Ground-state bootstrap of three planar rotors with antiferromagnetic coupling

The angles φⱼ have period 2π, and nⱼ = −i ∂/∂φⱼ has no cut-off. H = n₁² + 0.5n₂² + n₃² + V, with
  V = cos 2φ₁ + 3 cos(φ₁ − φ₃) + 3 cos(φ₂ − φ₃) + 2 cos 2φ₃.
Bound the ground energy E₀ on both sides.

Bounds are rounded outwards (lower ones down, upper ones up). Gaps and growth factors come from the printed numbers.

The ground state is invariant under (φ₁, φ₂, φ₃) → (−φ₁, −φ₂, −φ₃) and (φ₁, φ₂, φ₃) → (φ₁ + π, φ₂ + π, φ₃ + π). For an angle θ, write i[H, θ] = 2κm with [θ, m] = i, and V′ = i[m, V]. The stationarity of m sin tθ is the recursion 2κt⟨m cos tθ m⟩ = ⟨V′ sin tθ⟩ − ½κt³⟨cos tθ⟩. For instance, at t = 1:
  θ = 2φ₁: κ = 4, m = 0.5n₁, V′ = −sin 2φ₁ − 1.5 sin(φ₁ − φ₃)
    ⟨m cos θ m⟩ = (−2 − 8⟨cos 2φ₁⟩ − 3⟨cos(φ₁ + φ₃)⟩ + 2⟨cos 4φ₁⟩ + 3⟨cos(3φ₁ − φ₃)⟩)/32
  θ = φ₁ − φ₃: κ = 2, m = 0.5n₁ − 0.5n₃, V′ = −sin 2φ₁ − 3 sin(φ₁ − φ₃) − 1.5 sin(φ₂ − φ₃) + 2 sin 2φ₃
    ⟨m cos θ m⟩ = (−6 − 6⟨cos(φ₁ + φ₃)⟩ − 4⟨cos(φ₁ − φ₃)⟩ − 3⟨cos(φ₁ − φ₂)⟩ + 2⟨cos(3φ₁ − φ₃)⟩ + 6⟨cos(2φ₁ − 2φ₃)⟩ + 3⟨cos(φ₁ + φ₂ − 2φ₃)⟩ + 4⟨cos(φ₁ − 3φ₃)⟩)/16
  θ = φ₂ − φ₃: κ = 1.5, m = (n₂ − 2n₃)/3, V′ = (−6 sin(φ₁ − φ₃) − 9 sin(φ₂ − φ₃) + 8 sin 2φ₃)/3
    ⟨m cos θ m⟩ = (−18 − 12⟨cos(φ₁ − φ₂)⟩ − 16⟨cos(φ₂ + φ₃)⟩ − 9⟨cos(φ₂ − φ₃)⟩ + 12⟨cos(φ₁ + φ₂ − 2φ₃)⟩ + 18⟨cos(2φ₂ − 2φ₃)⟩ + 16⟨cos(φ₂ − 3φ₃)⟩)/36

For a real periodic F, H is the local energy ε = (H exp F)/exp F plus a positive form in the operators ∂ⱼ − ∂ⱼF. Take
  F = −0.2 cos 2φ₁ − 0.4 cos(φ₁ − φ₃) − 0.6 cos(φ₂ − φ₃) − 0.3 cos 2φ₃
  ∂₁F = 0.4 sin 2φ₁ + 0.4 sin(φ₁ − φ₃)
  ∂₂F = 0.6 sin(φ₂ − φ₃)
  ∂₃F = −0.4 sin(φ₁ − φ₃) − 0.6 sin(φ₂ − φ₃) + 0.6 sin 2φ₃
  ε = −0.69 + 0.2 cos 2φ₁ − 0.4 cos(φ₁ + φ₃) + 2.2 cos(φ₁ − φ₃) − 0.24 cos(φ₁ − φ₂) − 0.36 cos(φ₂ + φ₃) + 2.1 cos(φ₂ − φ₃) + 0.8 cos 2φ₃ + 0.08 cos 4φ₁ + 0.16 cos(3φ₁ − φ₃) + 0.16 cos(2φ₁ − 2φ₃) + 0.24 cos(φ₁ + φ₂ − 2φ₃) + 0.24 cos(φ₁ − 3φ₃) + 0.27 cos(2φ₂ − 2φ₃) + 0.36 cos(φ₂ − 3φ₃) + 0.18 cos 4φ₃
A sum of squares proves ε ≥ −5.5, so E₀ ≥ −5.5. With more harmonics,
  F = −0.14 cos 2φ₁ + 0.27 cos(φ₁ + φ₃) − 0.65 cos(φ₁ − φ₃) + 0.29 cos(φ₂ + φ₃) − 0.77 cos(φ₂ − φ₃) − 0.13 cos 2φ₃ − 0.01 cos(φ₂ − 3φ₃)
  ε = −1.076625 + 0.44 cos 2φ₁ + 0.3964 cos(φ₁ + φ₂) + 0.189 cos(φ₁ + φ₃) + 1.8458 cos(φ₁ − φ₃) − 0.5788 cos(φ₁ − φ₂) + 0.11165 cos 2φ₂ + 0.2348 cos(φ₂ + φ₃) + 1.9126 cos(φ₂ − φ₃) + 1.3414 cos 2φ₃ + 0.0392 cos 4φ₁ − 0.0756 cos(3φ₁ + φ₃) + 0.182 cos(3φ₁ − φ₃) + 0.0729 cos(2φ₁ + 2φ₃) + 0.4225 cos(2φ₁ − 2φ₃) + 0.0783 cos(φ₁ + φ₂ + 2φ₃) + 0.5086 cos(φ₁ + φ₂ − 2φ₃) − 0.0702 cos(φ₁ + 3φ₃) + 0.169 cos(φ₁ − 3φ₃) − 0.2274 cos(φ₁ − φ₂ + 2φ₃) − 0.1885 cos(φ₁ − φ₂ − 2φ₃) + 0.063075 cos(2φ₂ + 2φ₃) + 0.451925 cos(2φ₂ − 2φ₃) − 0.0754 cos(φ₂ + 3φ₃) + 0.1052 cos(φ₂ − 3φ₃) + 0.02655 cos 4φ₃ + 0.0195 cos(φ₁ + φ₂ − 4φ₃) − 0.0081 cos(φ₁ − φ₂ + 4φ₃) + 0.02695 cos(2φ₂ − 4φ₃) + 0.0078 cos(φ₂ − 5φ₃) + 0.000475 cos(2φ₂ − 6φ₃)
Now ε ≥ −5.03, so E₀ ≥ −5.03.

At level L, an operator O combines products of up to L of V's exponentials, and of up to L − 1 with one nⱼ. Every state has ⟨O†O⟩ ≥ 0, and the ground state is stationary and has ⟨O†[H, O]⟩ ≥ 0 too. The least and greatest ⟨H⟩ that they allow bound E₀, by exactly checked semidefinite duals. The gap is from the lower bound to the best trial energy, relative to the energy gained from V, −E₀ ≈ 4.26.

L | operators | lower, from ⟨O†O⟩ alone | lower | upper | gap | seconds
1 | 12 | −4.77 | −4.69 | none | 0.10 | 0.1
2 | 64 | −4.303 | −4.279 | −0.75 | 0.0052 | 7

Trial states give E₀ ≤ −4.10 (a product state) and E₀ ≤ −4.257 (all |nⱼ| ≤ 9). With constraints left out at level 2:

restriction | lower | distance from the best trial energy grows by
no exponential multiplies an nⱼ | −4.36 | ×4.7
⟨O†[H, O]⟩ ≥ 0 only at level 1, stationarity kept | −4.298 | ×1.9
no product of two exponentials | −4.327 | ×3.2
no new operator uses 2φ₁ | −4.294 | ×1.7
no new operator uses φ₁ − φ₃ | −4.312 | ×2.5

The constraints bound other means too. The last two columns are uncertified.

mean of | certified at level 2, with ⟨H⟩ ≤ the trial energy | an optimum of ⟨O†O⟩ ≥ 0 at level 1 | product state
cos(φ₁ − φ₃) | [−0.780, −0.758] | −0.78 | −0.75
cos(φ₂ − φ₃) | [−0.791, −0.771] | −0.79 | −0.75
cos 2φ₁ | [−0.491, −0.456] | −0.48 | −0.51
cos 2φ₃ | [−0.602, −0.565] | −0.60 | −0.63
n₁² | [0.645, 0.721] | 0.55 | 0.72
n₁n₂ | [−0.068, −0.013] | −0.033 | 0 within 10⁻⁴
n₃² | [1.003, 1.072] | 0.80 | 1.09

Second-order perturbation theory gives −5.88, which is provably too low. The harmonic approximation min V + ½Σω, with min V ≈ −9 and ω ≈ 1.49, 3.46, 5.55, gives −3.75, which is provably too high.